What the relaxed density matrices get wrong

Example 1: CH₂=CH···H···CH₂OH with H1 1.20 Å from C2 and 1.49 Å from C7 (doublet), in the valence orbitals of 6-31G

The reacting complex CH₂=CH···H···CH₂OH, with H1 1.20 Å from C2 and 1.49 Å from C7, in a straight line. Its nuclei are fixed at these points, in Å:
H1 0.02 −0.006 −0.188
C2 0.032 0.396 −1.318
C3 −0.028 −0.42 −2.35
H4 0.094 1.465 −1.438
H5 −0.018 −0.058 −3.365
H6 −0.091 −1.489 −2.229
C7 0.006 −0.506 1.216
O 0.079 0.548 2.144
H9 0.887 −1.124 1.379
H10 −0.89 −1.118 1.367
H11 −0.687 1.12 2.031
We keep 25 electrons in 23 localized ROHF/6-31G valence orbitals of the doublet, freeze 8 core electrons and leave out everything beyond the span of the intrinsic atomic orbitals (built on a minimal ANO-RCC basis). Filled in Hartree–Fock: 1 = σ(H1–C2), 2 = σ(C2–C3), 3 = π(C2–C3), 4 = σ(C2–H4), 5 = σ(C3–H5), 6 = σ(C3–H6), 7 = σ(C7–O), 8 = σ(C7–H9), 9 = σ(C7–H10), 10 = sp(O), 11 = p(O), 12 = σ(O–H11). Half filled: 13 = sp(C2) − sp(C7). Empty: 14 = σ*(H1–C2), 15 = σ*(C2–C3), 16 = π*(C2–C3), 17 = σ*(C2–H4), 18 = σ*(C3–H5), 19 = σ*(C3–H6), 20 = σ*(C7–O), 21 = σ*(C7–H9), 22 = σ*(C7–H10), 23 = σ*(O–H11).

H is the Hamiltonian in these orbitals, defined by its integrals rounded to doubles, and E₀ is its lowest doublet energy, in this finite basis and not the continuum. Energies are in millihartree, measured from the Hartree–Fock energy, rounded to −192.31328 hartree. Hartree–Fock means the solution that our iterations reach, which need not be the lowest. Bounds are proved, rounding errors included, and other numbers are only computed. The bounds are rounded outwards, and the windows between them come from the printed numbers. A solve can stop short of its optimum, usually by under 0.1 millihartree, so two solves of the same program can differ slightly.

A lower bound L comes from a semidefinite program that writes H − L as a sum of squares, plus terms that vanish at this electron number and spin. The P, Q and G conditions supply the squares O†O in which O is a sum of terms a_p a_q (P), of terms a†_p a†_q (Q), or of terms a†_p a_q and a constant (G). The T2′ condition supplies (C + u)†(C + u) + (C + v)(C + v)†, whose three-body parts cancel. Here C is a sum of cubic terms a†_p a_q a_r, and u and v are sums of single annihilators. The T1 condition supplies C†C + CC† with C a sum of terms a_p a_q a_r. We take the state with S_z = S, and call cubic terms doublet or quartet as they change S_z by ½ or 3/2. The quartet part of T2′ has no u or v, so it is plain T2. The dual program minimizes the energy over one- and two-electron density matrices that give the vanishing terms a zero mean and no allowed square a negative one. No real state need have these relaxed density matrices. A square's mean is a quadratic form in its coefficients, so each condition says that this form's matrix has no negative eigenvalue. To write it, we normal-order the terms with respect to Hartree–Fock, and count distinct products of spin-orbital operators as orthonormal.

An upper bound comes from a trial state, for which we try two or more choices of orbitals and starting point, suggested by a rough solve with the whole T2′ doublet, and keep the most promising. Apart from the bound, we compute the state's second-order perturbation correction, from a random sample of its terms if there are too many to sum. After the rough solve, each solve starts near the trial state's density matrices or from an earlier solution, so a relaxed value that hardly affects the lower bound can stay too close to the trial state's.

A selected-CI trial state of about 2 million determinants in localized orbitals gives E₀ ≤ −253.1, and second-order perturbation theory would lower its energy by 0.41. In the tables of lower bounds, each row adds its own conditions to P, Q and G. T2′ there means its doublet part. Some rows restrict the index triples pqr of C, but not u and v. Occupied means filled or half filled in Hartree–Fock. Before the bound comes the lowest eigenvalue of the added matrix at the relaxed density matrices of P, Q and G, in thousandths. A negative eigenvalue is a violation, and any above −0.05 is shown as 0.
conditions | T2′ triples | lowest eigenvalue | E₀ ≥ | window
(a) P, Q and G alone | 0 | – | −332.9 | 79.8
(b) T2 quartet | – | −12.9 | −303.7 | 50.6
(c) T2′ with at least one index occupied | 11167 | −42.8 | −256.3 | 3.2
(d) T2′ in full | 12167 | −43.5 | −255.4 | 2.3

To see how each relaxation gets below the truth, we compare its density matrices with the trial state's, which are themselves only approximate. Write H as its Hartree–Fock energy plus the Fock operator and the repulsion, both normal-ordered with respect to Hartree–Fock. The class (pq|rs) holds the repulsion's terms that move one electron from q to p and another from s to r, and their adjoints, where f is a filled spin orbital and e an empty one. These are their means.
part of H | trial state | (a) | (b) | (c) | (d)
Fock operator | 345.9 | 481.5 | 455.3 | 360.0 | 356.1
(fe|fe), double excitations | −489.0 | −647.9 | −590.2 | −497.1 | −494.8
(fe|ef), exchange between a hole and a particle | 81.9 | 127.1 | 109.6 | 84.2 | 83.2
(ff|ee), attraction between a hole and a particle | −382.3 | −1091.2 | −889.8 | −402.2 | −392.8
(ff|ff), scattering of two holes | 100.5 | 410.4 | 315.5 | 106.2 | 102.5
(ee|ee), scattering of two particles | 98.1 | 406.7 | 313.5 | 103.0 | 100.1
(ff|fe), a hole making a particle–hole pair | −4.4 | −8.1 | −7.8 | −5.0 | −4.8
(ee|fe), a particle making a particle–hole pair | −3.8 | −11.4 | −9.7 | −5.1 | −4.7
total, before rounding | −253.1 | −332.9 | −303.5 | −256.0 | −255.2

The Fock operator charges for moving electrons. These are the changes in occupation from Hartree–Fock, in thousandths, for some of the orbitals.
orbital | trial state | (a) | (b) | (c) | (d)
1 σ(H1–C2) | −29 | −39 | −37 | −30 | −30
2 σ(C2–C3) | −19 | −28 | −25 | −20 | −19
3 π(C2–C3) | −80 | −107 | −104 | −83 | −82
4 σ(C2–H4) | −22 | −31 | −30 | −23 | −23
7 σ(C7–O) | −27 | −34 | −32 | −28 | −28
8 σ(C7–H9) | −24 | −32 | −30 | −24 | −24
10 sp(O) | −6 | −12 | −11 | −6 | −6
11 p(O) | −9 | −21 | −18 | −11 | −10
12 σ(O–H11) | −22 | −26 | −25 | −23 | −23
13 sp(C2) − sp(C7) | 11 | 26 | 25 | 12 | 11
14 σ*(H1–C2) | 27 | 35 | 33 | 28 | 28
15 σ*(C2–C3) | 19 | 27 | 25 | 20 | 20
16 π*(C2–C3) | 82 | 113 | 109 | 85 | 84
17 σ*(C2–H4) | 21 | 30 | 28 | 22 | 22
20 σ*(C7–O) | 31 | 40 | 40 | 33 | 32
21 σ*(C7–H9) | 23 | 31 | 29 | 24 | 24
23 σ*(O–H11) | 25 | 31 | 31 | 25 | 25

Next we sort the amplitudes ⟨a†_a↑ a†_b↓ a_j↓ a_i↑⟩ of the double excitations by their size in the trial state. The entries are the sums of their squares, in thousandths.
size (leaving out those under 0.0003) | number | trial state | (a) | (b) | (c) | (d)
over 0.03 | 14 | 99.7 | 126 | 114 | 101 | 100
0.01 to 0.03 | 94 | 25.4 | 49.3 | 41.9 | 26.6 | 26.3
0.003 to 0.01 | 459 | 12.1 | 71.2 | 38.3 | 13.3 | 13.0
0.001 to 0.003 | 792 | 2.56 | 29.3 | 13.2 | 2.94 | 2.85
0.0003 to 0.001 | 1491 | 0.54 | 13 | 4.4 | 0.66 | 0.64

Last, in each class, some of the single means that P, Q and G get most wrong. Each is of a†_p↑ a†_r↓ a_s↓ a_q↑, normal-ordered and in thousandths, and comes after its coefficient (pq|rs) in H.

Double excitations:
p,q,r,s | (pq|rs) | trial state | (a) | (b) | (c) | (d)
1,14,1,14: σ(H1–C2), σ*(H1–C2), σ(H1–C2), σ*(H1–C2) | 139 | −72.8 | −100.1 | −89.0 | −73.7 | −73.4
5,16,6,16: σ(C3–H5), π*(C2–C3), σ(C3–H6), π*(C2–C3) | 13 | −6.9 | −32.1 | −23.1 | −7.6 | −7.4
13,21,7,22: [sp(C2) − sp(C7)], σ*(C7–H9), σ(C7–O), σ*(C7–H10) | 9 | −4.5 | −29.0 | −14.4 | −5.0 | −4.9
13,20,8,22: [sp(C2) − sp(C7)], σ*(C7–O), σ(C7–H9), σ*(C7–H10) | 13 | −7.8 | −35.3 | −20.2 | −8.5 | −8.3
13,20,9,21: [sp(C2) − sp(C7)], σ*(C7–O), σ(C7–H10), σ*(C7–H9) | 12 | −7.9 | −37.3 | −21.1 | −8.6 | −8.5

Exchange between a hole and a particle:
p,q,r,s | (pq|rs) | trial state | (a) | (b) | (c) | (d)
3,16,13,5: π(C2–C3), π*(C2–C3), [sp(C2) − sp(C7)], σ(C3–H5) | −9 | −2.0 | −5.6 | −3.4 | −2.1 | −2.0
4,19,16,3: σ(C2–H4), σ*(C3–H6), π*(C2–C3), π(C2–C3) | 12 | 1.4 | 4.0 | 2.6 | 1.5 | 1.4
13,16,13,3: [sp(C2) − sp(C7)], π*(C2–C3), [sp(C2) − sp(C7)], π(C2–C3) | 5 | −0.1 | −2.9 | −1.1 | −0.1 | −0.1

Attraction between a hole and a particle:
p,q,r,s | (pq|rs) | trial state | (a) | (b) | (c) | (d)
16,16,3,3: π*(C2–C3), π*(C2–C3), π(C2–C3), π(C2–C3) | 463 | −34.1 | −48.7 | −50.0 | −35.1 | −34.8
23,23,3,3: σ*(O–H11), σ*(O–H11), π(C2–C3), π(C2–C3) | 129 | −0.5 | −11.1 | −9.3 | −0.6 | −0.6

Scattering of two holes:
p,q,r,s | (pq|rs) | trial state | (a) | (b) | (c) | (d)
12,12,3,3: σ(O–H11), σ(O–H11), π(C2–C3), π(C2–C3) | 131 | 0.4 | 10.9 | 8.7 | 0.5 | 0.5
13,13,1,1: [sp(C2) − sp(C7)], [sp(C2) − sp(C7)], σ(H1–C2), σ(H1–C2) | 381 | 4.9 | 12.4 | 8.8 | 5.4 | 5.2
13,13,3,3: [sp(C2) − sp(C7)], [sp(C2) − sp(C7)], π(C2–C3), π(C2–C3) | 221 | 2.0 | 12.5 | 15.4 | 2.7 | 2.2

Scattering of two particles:
p,q,r,s | (pq|rs) | trial state | (a) | (b) | (c) | (d)
16,16,13,13: π*(C2–C3), π*(C2–C3), [sp(C2) − sp(C7)], [sp(C2) − sp(C7)] | 231 | 3.2 | 17.1 | 24.6 | 3.8 | 3.6
16,16,23,23: π*(C2–C3), π*(C2–C3), σ*(O–H11), σ*(O–H11) | 131 | 0.5 | 13.3 | 9.2 | 0.8 | 0.5
23,23,13,13: σ*(O–H11), σ*(O–H11), [sp(C2) − sp(C7)], [sp(C2) − sp(C7)] | 269 | 0.9 | 10.1 | 7.9 | 1.2 | 1.2

A hole making a particle–hole pair:
p,q,r,s | (pq|rs) | trial state | (a) | (b) | (c) | (d)
3,13,13,3: π(C2–C3), [sp(C2) − sp(C7)], [sp(C2) − sp(C7)], π(C2–C3) | 4 | 0.5 | 5.6 | 2.2 | 0.8 | 0.6
11,16,3,11: p(O), π*(C2–C3), π(C2–C3), p(O) | 0 | 0.0 | 3.3 | 0.4 | 0.0 | 0.0

A particle making a particle–hole pair:
p,q,r,s | (pq|rs) | trial state | (a) | (b) | (c) | (d)
13,14,13,13: [sp(C2) − sp(C7)], σ*(H1–C2), [sp(C2) − sp(C7)], [sp(C2) − sp(C7)] | 70 | −3.0 | −7.3 | −6.8 | −3.4 | −3.2
13,19,13,13: [sp(C2) − sp(C7)], σ*(C3–H6), [sp(C2) − sp(C7)], [sp(C2) − sp(C7)] | −14 | 0.4 | 4.8 | 1.9 | 0.5 | 0.5

With P, Q and G alone, 10 of the 19 errors here that have a nonzero coefficient lower the energy. Over whole classes, that relaxation's errors are 135.6 in the Fock operator, −158.9 in the double excitations, 45.2 in the exchange, −708.9 + 309.9 + 308.6 = −90.4 in the attraction and scattering together, and −3.7 − 7.6 = −11.3 in the last two classes.

Example 2: CH₃CH₂···F···SH with F 3.51 Å from C2 and 1.66 Å from S (doublet), in the valence orbitals of 6-31G

The definitions and methods carry over from above, with every symbol now referring to this example.

The reacting complex CH₃CH₂···F···SH, with F 3.51 Å from C2 and 1.66 Å from S, in a straight line. Its nuclei are fixed at these points, in Å:
F −0.131 −0.898 0
C2 −0.669 2.57 0
C3 0.656 3.318 0
H4 −1.252 2.826 −0.882
H5 −1.252 2.826 0.882
H6 1.24 3.062 −0.882
H7 0.49 4.393 0
H8 1.24 3.062 0.882
S 0.123 −2.539 0
H10 −1.179 −2.796 0
We keep 27 electrons in 22 localized ROHF/6-31G valence orbitals of the doublet, freeze 16 core electrons and leave out everything beyond the span of the intrinsic atomic orbitals (built on a minimal ANO-RCC basis). Filled in Hartree–Fock: 1 = s(F), 2 = p(F), 3 = pz(F), 4 = σ(F–S), 5 = σ(C2–C3), 6 = σ(C2–H4), 7 = σ(C2–H5), 8 = σ(C3–H6), 9 = σ(C3–H7), 10 = σ(C3–H8), 11 = sp(S), 12 = pz(S), 13 = σ(S–H10). Half filled: 14 = sp(C2). Empty: 15 = σ*(F–S), 16 = σ*(C2–C3), 17 = σ*(C2–H4), 18 = σ*(C2–H5), 19 = σ*(C3–H6), 20 = σ*(C3–H7), 21 = σ*(C3–H8), 22 = σ*(S–H10).

Energies are in millihartree, measured from the Hartree–Fock energy, rounded to −575.96669 hartree.

We take the state with S_z = S, and use the terms of T2′ that change S_z by ½.

A selected-CI trial state of about 2 million determinants in localized orbitals gives E₀ ≤ −173.0, and second-order perturbation theory would lower its energy by 0.02.
conditions | T2′ triples | lowest eigenvalue | E₀ ≥ | window
(a) P, Q and G alone | 0 | – | −218.7 | 45.7
(b) T2′ with q and r occupied | 4312 | −23.0 | −190.0 | 17.0
(c) T2′ with at least two indices occupied | 7448 | −28.2 | −180.8 | 7.8
(d) T2′ in full | 10648 | −35.0 | −173.9 | 0.9

part of H | trial state | (a) | (b) | (c) | (d)
Fock operator | 250.8 | 330.4 | 298.3 | 276.3 | 253.9
(fe|fe), double excitations | −338.1 | −428.4 | −370.7 | −353.5 | −339.8
(fe|ef), exchange between a hole and a particle | 44.5 | 66.8 | 55.7 | 49.4 | 44.8
(ff|ee), attraction between a hole and a particle | −266.5 | −682.8 | −494.2 | −320.7 | −268.8
(ff|ff), scattering of two holes | 73.6 | 256.4 | 171.6 | 92.4 | 73.8
(ee|ee), scattering of two particles | 67.3 | 247.8 | 166.6 | 87.0 | 67.4
(ff|fe), a hole making a particle–hole pair | −3.1 | −4.5 | −5.0 | −4.2 | −3.2
(ee|fe), a particle making a particle–hole pair | −1.6 | −4.3 | −12.2 | −7.4 | −1.8
total, before rounding | −173.1 | −218.6 | −189.9 | −180.7 | −173.7

These are the changes in occupation from Hartree–Fock, in thousandths, for some of the orbitals.
orbital | trial state | (a) | (b) | (c) | (d)
1 s(F) | −3.7 | −4.2 | −4.1 | −3.9 | −3.7
2 p(F) | −1.9 | −4.1 | −3.2 | −2.3 | −1.9
3 pz(F) | −0.4 | −2.4 | −2.2 | −0.8 | −0.4
4 σ(F–S) | −37 | −39 | −39 | −38 | −37
5 σ(C2–C3) | −26 | −35 | −30 | −29 | −26
6 σ(C2–H4) | −23 | −31 | −26 | −26 | −24
9 σ(C3–H7) | −23 | −31 | −25 | −25 | −23
11 sp(S) | −11 | −13 | −12 | −12 | −11
12 pz(S) | −2 | −11 | −13 | −5 | −2
13 σ(S–H10) | −25 | −27 | −26 | −26 | −25
14 sp(C2) | 1.2 | 3.3 | −4.9 | −0.4 | 1.3
15 σ*(F–S) | 51 | 69 | 56 | 54 | 51
16 σ*(C2–C3) | 26 | 35 | 35 | 31 | 27
17 σ*(C2–H4) | 23 | 30 | 28 | 26 | 23
22 σ*(S–H10) | 31 | 33 | 34 | 32 | 31

Next we sort the amplitudes ⟨a†_a↑ a†_b↓ a_j↓ a_i↑⟩ of the double excitations by their size in the trial state.
size (leaving out those under 0.0003) | number | trial state | (a) | (b) | (c) | (d)
over 0.03 | 16 | 80.5 | 101 | 87.5 | 83.3 | 80.6
0.01 to 0.03 | 64 | 17.6 | 23.6 | 20.6 | 19.7 | 17.8
0.003 to 0.01 | 252 | 7.04 | 53.3 | 13.7 | 9.54 | 7.33
0.001 to 0.003 | 439 | 1.25 | 15.9 | 3.05 | 2.19 | 1.34
0.0003 to 0.001 | 734 | 0.29 | 8.9 | 0.79 | 0.53 | 0.32

Last, in each class, some of the single means that P, Q and G get most wrong.

Double excitations:
p,q,r,s | (pq|rs) | trial state | (a) | (b) | (c) | (d)
5,21,8,20: σ(C2–C3), σ*(C3–H8), σ(C3–H6), σ*(C3–H7) | −10 | 4.7 | 30.3 | 8.6 | 5.8 | 4.9
9,19,5,21: σ(C3–H7), σ*(C3–H6), σ(C2–C3), σ*(C3–H8) | −10 | 5.0 | 31.4 | 9.0 | 6.3 | 5.2
9,16,8,21: σ(C3–H7), σ*(C2–C3), σ(C3–H6), σ*(C3–H8) | 10 | −5.3 | −31.7 | −9.5 | −6.9 | −5.6
9,19,10,16: σ(C3–H7), σ*(C3–H6), σ(C3–H8), σ*(C2–C3) | 10 | −5.0 | −30.0 | −9.4 | −6.6 | −5.2
10,20,5,19: σ(C3–H8), σ*(C3–H7), σ(C2–C3), σ*(C3–H6) | −10 | 5.0 | 31.1 | 8.8 | 6.3 | 5.3
10,16,8,20: σ(C3–H8), σ*(C2–C3), σ(C3–H6), σ*(C3–H7) | 10 | −5.2 | −29.2 | −9.5 | −6.8 | −5.5
14,17,5,18: sp(C2), σ*(C2–H4), σ(C2–C3), σ*(C2–H5) | −12 | 6.6 | 38.0 | 10.3 | 8.4 | 6.9
14,16,7,17: sp(C2), σ*(C2–C3), σ(C2–H5), σ*(C2–H4) | −13 | 7.2 | 38.3 | 11.4 | 9.4 | 7.5

Exchange between a hole and a particle:
p,q,r,s | (pq|rs) | trial state | (a) | (b) | (c) | (d)
5,16,14,9: σ(C2–C3), σ*(C2–C3), sp(C2), σ(C3–H7) | −23 | −2.1 | −5.3 | −3.2 | −2.8 | −2.1
10,16,14,9: σ(C3–H8), σ*(C2–C3), sp(C2), σ(C3–H7) | 5 | 0.3 | 2.2 | 0.7 | 0.6 | 0.3
10,17,14,9: σ(C3–H8), σ*(C2–H4), sp(C2), σ(C3–H7) | 3 | 0.1 | 2.5 | 0.4 | 0.3 | 0.2
14,20,16,5: sp(C2), σ*(C3–H7), σ*(C2–C3), σ(C2–C3) | 13 | 1.2 | 3.3 | 3.1 | 1.6 | 1.3

Attraction between a hole and a particle:
p,q,r,s | (pq|rs) | trial state | (a) | (b) | (c) | (d)
14,14,14,14: sp(C2), sp(C2), sp(C2), sp(C2) | 583 | −3.4 | −14.5 | −10.1 | −6.1 | −3.7
15,15,9,9: σ*(F–S), σ*(F–S), σ(C3–H7), σ(C3–H7) | 90 | −0.3 | −10.7 | −5.8 | −0.6 | −0.3

Scattering of two holes:
p,q,r,s | (pq|rs) | trial state | (a) | (b) | (c) | (d)
14,14,9,9: sp(C2), sp(C2), σ(C3–H7), σ(C3–H7) | 262 | 0.8 | 7.9 | 4.7 | 1.5 | 0.9
14,14,12,12: sp(C2), sp(C2), pz(S), pz(S) | 107 | 0.0 | 7.8 | 8.3 | 1.8 | 0.0

Scattering of two particles:
p,q,r,s | (pq|rs) | trial state | (a) | (b) | (c) | (d)
15,15,14,14: σ*(F–S), σ*(F–S), sp(C2), sp(C2) | 128 | 0.2 | 17.4 | 5.0 | 1.4 | 0.3
15,15,16,16: σ*(F–S), σ*(F–S), σ*(C2–C3), σ*(C2–C3) | 110 | 0.3 | 9.1 | 3.7 | 0.7 | 0.3
15,15,20,20: σ*(F–S), σ*(F–S), σ*(C3–H7), σ*(C3–H7) | 91 | 0.3 | 10.0 | 5.7 | 0.5 | 0.3

A hole making a particle–hole pair:
p,q,r,s | (pq|rs) | trial state | (a) | (b) | (c) | (d)
4,14,14,13: σ(F–S), sp(C2), sp(C2), σ(S–H10) | 0 | 0.0 | 2.4 | 0.1 | 0.0 | 0.0
13,14,14,11: σ(S–H10), sp(C2), sp(C2), sp(S) | 0 | 0.0 | −1.9 | −0.2 | 0.0 | 0.0
14,17,4,4: sp(C2), σ*(C2–H4), σ(F–S), σ(F–S) | 0 | 0.1 | 1.8 | 0.1 | 0.1 | 0.1

A particle making a particle–hole pair:
p,q,r,s | (pq|rs) | trial state | (a) | (b) | (c) | (d)
14,15,15,14: sp(C2), σ*(F–S), σ*(F–S), sp(C2) | 1 | 0.0 | 3.9 | 2.3 | 1.2 | 0.1
14,15,22,14: sp(C2), σ*(F–S), σ*(S–H10), sp(C2) | 0 | 0.0 | 2.6 | 0.4 | 0.3 | 0.0
15,17,8,15: σ*(F–S), σ*(C2–H4), σ(C3–H6), σ*(F–S) | 0 | 0.0 | 2.7 | 0.1 | 0.0 | 0.0

With P, Q and G alone, 10 of the 20 errors here that have a nonzero coefficient lower the energy. Over whole classes, that relaxation's errors are 79.6 in the Fock operator, −90.3 in the double excitations, 22.3 in the exchange, −416.3 + 182.8 + 180.5 = −53.0 in the attraction and scattering together, and −1.4 − 2.7 = −4.1 in the last two classes.